Deep tunnelling of CD₃ in 2-bromotoluene

The CD₃ group of 2-bromotoluene (SMILES Cc1ccccc1Br) turns about its C–C bond. In cm⁻¹, on 2π-periodic functions,

H = −2.69 d²/dφ² + V, V = 511(1 − cos 3φ)/2 + 3(1 − cos 6φ)/2.

V was fitted to MP2/def2-TZVP energies along a relaxed scan, and F = 2.69 comes from the reduced moment of inertia; the rounded numbers define H.

The ground state, of energy E₀, has period 2π/3. The lowest level whose state gains a phase exp(2πi/3) over that angle lies higher by δ. Bound δ without subtracting two energies. All claims are about this model, not about experiment.

Bounds on E₀, δ and the integrals M and R are rounded outwards (lower ones down, upper ones up), but the tabulated q± and ψ± to the nearest. Ratios, percentages and bounds on δ come from the printed numbers.

Put θ = 3φ, let ψ be the ground state, and write M = ∫ψ² dθ and R = ∫ψ⁻² dθ over one period. Write the other state as fψ, with f(θ + 2π) = exp(2πi/3)f(θ). Then δ = min 24.21∫ψ²|f′|²/∫ψ²|f|². Over any period f changes by √3|f|, so by Cauchy–Schwarz 3|f|² ≤ R∫ψ²|f′|², and δ ≥ 72.63/(MR). Since 4·3 < 511, V rises all the way from θ = 0 to π, and ψ falls. Now try f = 1 + (exp(2πi/3) − 1)t, with t(θ) = R⁻¹∫₀^θ ψ⁻². It has |f|² = 1 − 3t(1 − t), and ψ²t ≤ θ/R up to π, so ∫ψ²|f|² ≥ M − 3π²/R and δ ≤ 72.63/(MR − 3π²).

A rough E₀ is enough. With c = cos θ, exp(2.2c) has local energy 141.3236 − 202.238c + 114.1764c² ≥ 51.7, which is Barta's lower bound. The state cos^8(θ/2) has ⟨c⟩ = 8/9 and energy 24.21·8²/60 + 511/18 + 3·17/(9·10) ≈ 25.82 + 28.39 + 0.57. So 51.7 ≤ E₀ ≤ 54.8.

Start at the barrier top with ψ = 1, ψ′ = 0, and follow ψ″ = qψ, q = (V − E₀)/24.21, into the well. By Sturm's comparison a larger q makes ψ larger. On 6 steps of 30°, use q₊ = (max V − 51.7)/24.21 or q₋ = (min V − 54.8)/24.21, with values of ψ± at each step's end:

θ | V | q₋ | q₊ | ψ₋ | ψ₊
180° to 150° | 511.0 to 477.5 | 17.46 | 18.97 | 4.51 | 4.94
150° to 120° | 477.5 to 385.5 | 13.66 | 17.59 | 32.8 | 44.8
120° to 90° | 385.5 to 258.5 | 8.414 | 13.79 | 170 | 333
90° to 60° | 258.5 to 130.0 | 3.106 | 8.542 | 547 | 1740
60° to 30° | 130.0 to 35.0 | −0.8186 | 3.234 | 1010 | 5670
30° to 0° | 35.0 to 0.0 | −2.264 | −0.6906 | held | 10700

The first entries are cosh(4.179π/6) and cosh(4.356π/6). ψ₋ is held constant from the step on which it would turn down, since the true ψ keeps rising. Integrating exactly, M ≤ 2∫ψ₊² ≤ 8.98×10⁷ and R ≤ 2∫ψ₋⁻² ≤ 0.480, which already proves δ ≥ 1.68×10⁻⁶ cm⁻¹. The table refines the steps, and its starred rows use 54.605 ≤ E₀ ≤ 54.607, from 11 plane waves and a Schur complement.

steps | M | R | δ | upper/lower | time
6 | [1890000, 8.98×10⁷] | [0.459, 0.480] | [1.68×10⁻⁶, 8.38×10⁻⁵] | 50 | 1 ms
20 | [8190000, 2.79×10⁷] | [0.4600, 0.4644] | [5.60×10⁻⁶, 1.93×10⁻⁵] | 3.4 | 2 ms
100 | [1.28×10⁷, 1.82×10⁷] | [0.4606, 0.4628] | [8.62×10⁻⁶, 1.24×10⁻⁵] | 1.44 | 9 ms
500 | [1.40×10⁷, 1.67×10⁷] | [0.4608, 0.4626] | [9.40×10⁻⁶, 1.13×10⁻⁵] | 1.20 | 40 ms
2500 | [1.43×10⁷, 1.64×10⁷] | [0.4608, 0.4625] | [9.57×10⁻⁶, 1.11×10⁻⁵] | 1.16 | 200 ms
2500* | [1.444×10⁷, 1.458×10⁷] | [0.462342, 0.462363] | [1.077×10⁻⁵, 1.088×10⁻⁵] | 1.010 | 200 ms
20000* | [1.4505×10⁷, 1.4523×10⁷] | [0.4623507, 0.4623542] | [1.0816×10⁻⁵, 1.0831×10⁻⁵] | 1.0014 | 1.6 s

At 2500 steps the rough E₀ accounts for 93% of ln(upper/lower). In the end E₀ is known to 0.002 cm⁻¹ and δ to 1.5×10⁻⁸, or 0.14% of itself; subtraction would need both levels to 10 digits (uncertified, it gives 1.0823×10⁻⁵). Half a tunnelling period of the CD₃ group in 2-bromotoluene is about 1.5×10⁻⁶ s. Mathieu's deep-well formula 145.26·√(2/π)·s^(3/4)·exp(−4√s), with s = 511/24.21 ≈ 21.1070 and the term 3(1 − cos 6φ)/2 ignored, gives 1.19×10⁻⁵, or 1.10 times the lower bound.

Gaps and ratios use the printed bounds unless stated. Intermediate decimals and uncertified values are each rounded from full precision. The final bounds are the row with 20000 steps, and the worked staircase is the first row.